Weighted clusters for the transverse-field Ising ferromagnet on the plaquette square lattice, J = (−1, −0.2), h = 2

Spins 1/2 with Pauli matrices X, Y, Z sit on the infinite plaquette square lattice. Its 2D cell has four sites (A1 to A4), and A2(0,−1) is A2 shifted by (0,−1) cells. Each cell's eight bonds form two symmetry classes:
class 1, J₁ = −1: A1–A2, A1–A4, A2–A3, A3–A4 (making squares)
class 2, J₂ = −0.2: A1–A2(0,−1), A1–A4(−1,0), A2–A3(−1,0), A3–A4(0,1) (making squares)
H = Σ J ZᵢZⱼ − h Σ Xᵢ counts each bond once, with h = 2. Bound the ground-state energy per site, e.

Bounds are rounded outwards (lower ones down, upper ones up). Unless stated otherwise, gaps and percentages come from the printed numbers.

Let z₁, z₂ be the means of ⟨ZZ⟩ over each class and x that of ⟨X⟩ over the sites. Then e = −z₁ − 0.2 z₂ − 2x. A site's X term anticommutes with its half of its bonds, of norm 1.2. Their squares add, so e ≥ −√(2² + 1.2²) ≥ −2.3324.

Any state bounds e from above. These repeat a unit along the given cell vectors, perhaps with commuting or disjoint gates on top, so that interval arithmetic can evaluate them on the infinite lattice.
optimized unit | repeated by | e ≤
four unentangled spins | (1,0) (0,1) | −2.0333
four spins with 8 commuting gates exp(−iθSᶻSᶻ), one a bond, in local axes | (1,0) (0,1) | −2.1222
one 16-site cluster | (2,0) (0,2) | −2.1394
one 16-site cluster joined by three 4-site gates | (2,0) (1,−2) | −2.1416

For Anderson's cluster bound, spread one cell's total couplings, −4 for z₁, −0.8 for z₂ and −8 for x, over the matching terms in a cluster, to make an operator W. Averaged over its symmetry copies, ⟨W⟩ = 4e in the ground state, so e ≥ λ/4 for its lowest eigenvalue λ. The weights can be tuned, and other terms added with weights that cancel over equivalent places, since neither changes that average. These are five of 38 clusters tried with tuned weights, each the best trade-off of bound and simplicity in its size range, except III, picked as a weaker contrast:
I, A1 with its four neighbours and one further site: A1, A2, A4, A3, A2(0,−1), A4(−1,0)
II, A1 with its four neighbours and three further sites: A1, A2, A4, A3, A2(0,−1), A4(−1,0), A2(1,0), A4(0,1)
III, a class-2 bond with four of its six neighbours and two further sites: A1, A2(0,−1), A4(−1,0), A3(−1,−1), A4, A3(0,−1), A1(−1,0), A2(−1,−1)
IV, a class-1 bond with its six neighbours and two further sites: A1, A2, A3(−1,0), A4(−1,0), A3, A4, A1(0,1), A2(0,−1), A1(−1,0), A2(−1,0)
V, a class-1 square with its eight neighbours: A1, A2, A3, A4, A1(1,0), A1(0,1), A2(1,0), A2(0,−1), A3(−1,0), A3(0,−1), A4(−1,0), A4(0,1)

The table has certified lower bounds on e, with the number of free weights in brackets. The gap is from a row's best bound to the best trial state's energy, relative to that energy's magnitude, 2.1416.
cluster | sites | bonds by class | equal weights | tuned weights | added pair terms | added three-site terms | gap | seconds
I | 6 | 4+2 | −2.2370 | −2.1593 (4) | −2.1585 (9) | −2.1585 (21) | 0.79% | 0.2
II | 8 | 4+4 | −2.3206 | −2.1544 (2) | −2.1527 (5) | −2.1527 (10) | 0.52% | 0.4
III | 8 | 4+6 | −2.2470 | −2.2453 (3) | −2.2453 (7) | −2.2453 (16) | 4.8% | 0.2
IV | 10 | 8+4 | −2.1951 | −2.1495 (10) | −2.1472 (43) | not run | 0.26% | 2
V | 12 | 8+8 | −2.2142 | −2.1484 (2) | −2.1481 (4) | not run | 0.30% | 3
On IV, tuned weights close 85% of the gap from −2.1951 and added pair terms 4.3%. The 6 sites of I beat the 8 of III by 0.0868.

Number the sites of IV from 1 to 10. Each row's terms share its weight evenly.
for | terms | equal weight | mean in a ground state of that W | tuned weight
z₁ | 1–2 | −0.5 | 0.420 | −1.25
z₁ | 1–6, 2–5 | −1 | 0.404 | −1.51
z₁ | 3–4 | −0.5 | 0.414 | −0.43
z₁ | 3–10, 4–9 | −1 | 0.400 | −0.49
z₁ | 5–6 | −0.5 | 0.396 | −0.28
z₁ | 9–10 | −0.5 | 0.394 | −0.04
z₂ | 1–4, 2–3 | −0.4 | 0.235 | −0.51
z₂ | 1–8, 2–7 | −0.4 | 0.146 | −0.29
x | 1, 2 | −1.6 | 0.832 | −4.73
x | 3, 4 | −1.6 | 0.842 | −1.67
x | 5, 6 | −1.6 | 0.859 | −1.31
x | 7, 8 | −1.6 | 0.989 | −0.03
x | 9, 10 | −1.6 | 0.861 | −0.26
Equal weights let x be 0.832 on site 1 but 0.989 on the equivalent site 7. Tuning gives these two terms the weights −2.4 and −0.015, and both means become 0.904 in a mixture of the tuned W's lowest states. With these rounded weights, interval Cholesky factorization proves W ≥ −8.5977, so e ≥ −2.1495.

That optimum still tells apart operators that the lattice makes equivalent. Added terms equalize the sets (a) and (b) in turn, each the best of up to four tried, using three of the 33 further free weights.
set | added terms | mean just before its turn | weight
(a) | Z₁Z₁₀, Z₂Z₉ | 0.087 | −0.15
(a) | Z₃Z₆, Z₄Z₅ | 0.110 | 0.06
(a) | Z₆Z₇, Z₅Z₈ | 0.142 | 0.09
(b) | Y₁Y₃, Y₂Y₄ | −0.014 | 0.07
(b) | Y₅Y₇, Y₆Y₈ | −0.068 | −0.07
The 13 earlier weights are now −1.53, −1.6, −0.27, −0.39, −0.09, −0.12, −0.41, −0.39, −5.71, −1.05, −0.66, −0.03, −0.55. With this rounding, W ≥ −8.5930, so e ≥ −2.1483, a gain of 0.0012. With unrounded weights, the two steps bring 54% and 46% of the gain. The table's −2.1472 comes from a separate certificate, with all 43 free weights tuned to seven decimals.

The best lower bound is the table's entry for IV with added pair terms, whose certificate isn't printed. So −2.1472 ≤ e ≤ −2.1416, which is 0.1083 to 0.1139 below the unentangled state's −2.0333. Quantum Monte Carlo on 1024 sites at temperature 1/10 gives an uncertified −2.1440 ± 0.0004.
uncertified mean | optimum of cluster IV | best trial state | difference × coefficient in e
z₁ | 0.3112 | 0.2936 | 0.0176
z₂ | 0.1237 | 0.0594 | 0.0129
x | 0.9056 | 0.9181 | −0.0250
The last column adds up to 0.0055, which differs from cluster IV's gap of 0.0056 owing to rounding.

Retuning cluster IV, without added terms, at other values of h gives these bounds, beside its uncertified means:
h | e ≥ | z₁ | z₂ | x
0.5 | −1.2525 | 0.96 | 0.96 | 0.21
1 | −1.4160 | 0.80 | 0.78 | 0.45
1.5 | −1.7239 | 0.50 | 0.36 | 0.77
2.5 | −2.6138 | 0.23 | 0.08 | 0.95
3 | −3.0924 | 0.18 | 0.06 | 0.97
4 | −4.0675 | 0.13 | 0.04 | 0.98
Used as a trial state at another h, the original ground state has energy e + (−x)(h − 2), which can't be below that row's bound. Since e ≤ −2.1416, h = 2.5 gives x ≤ (−2.6138 + 2.1416)/(−0.5) ≤ 0.945 and h = 1.5 gives x ≥ (−1.7239 + 2.1416)/0.5 ≥ 0.835.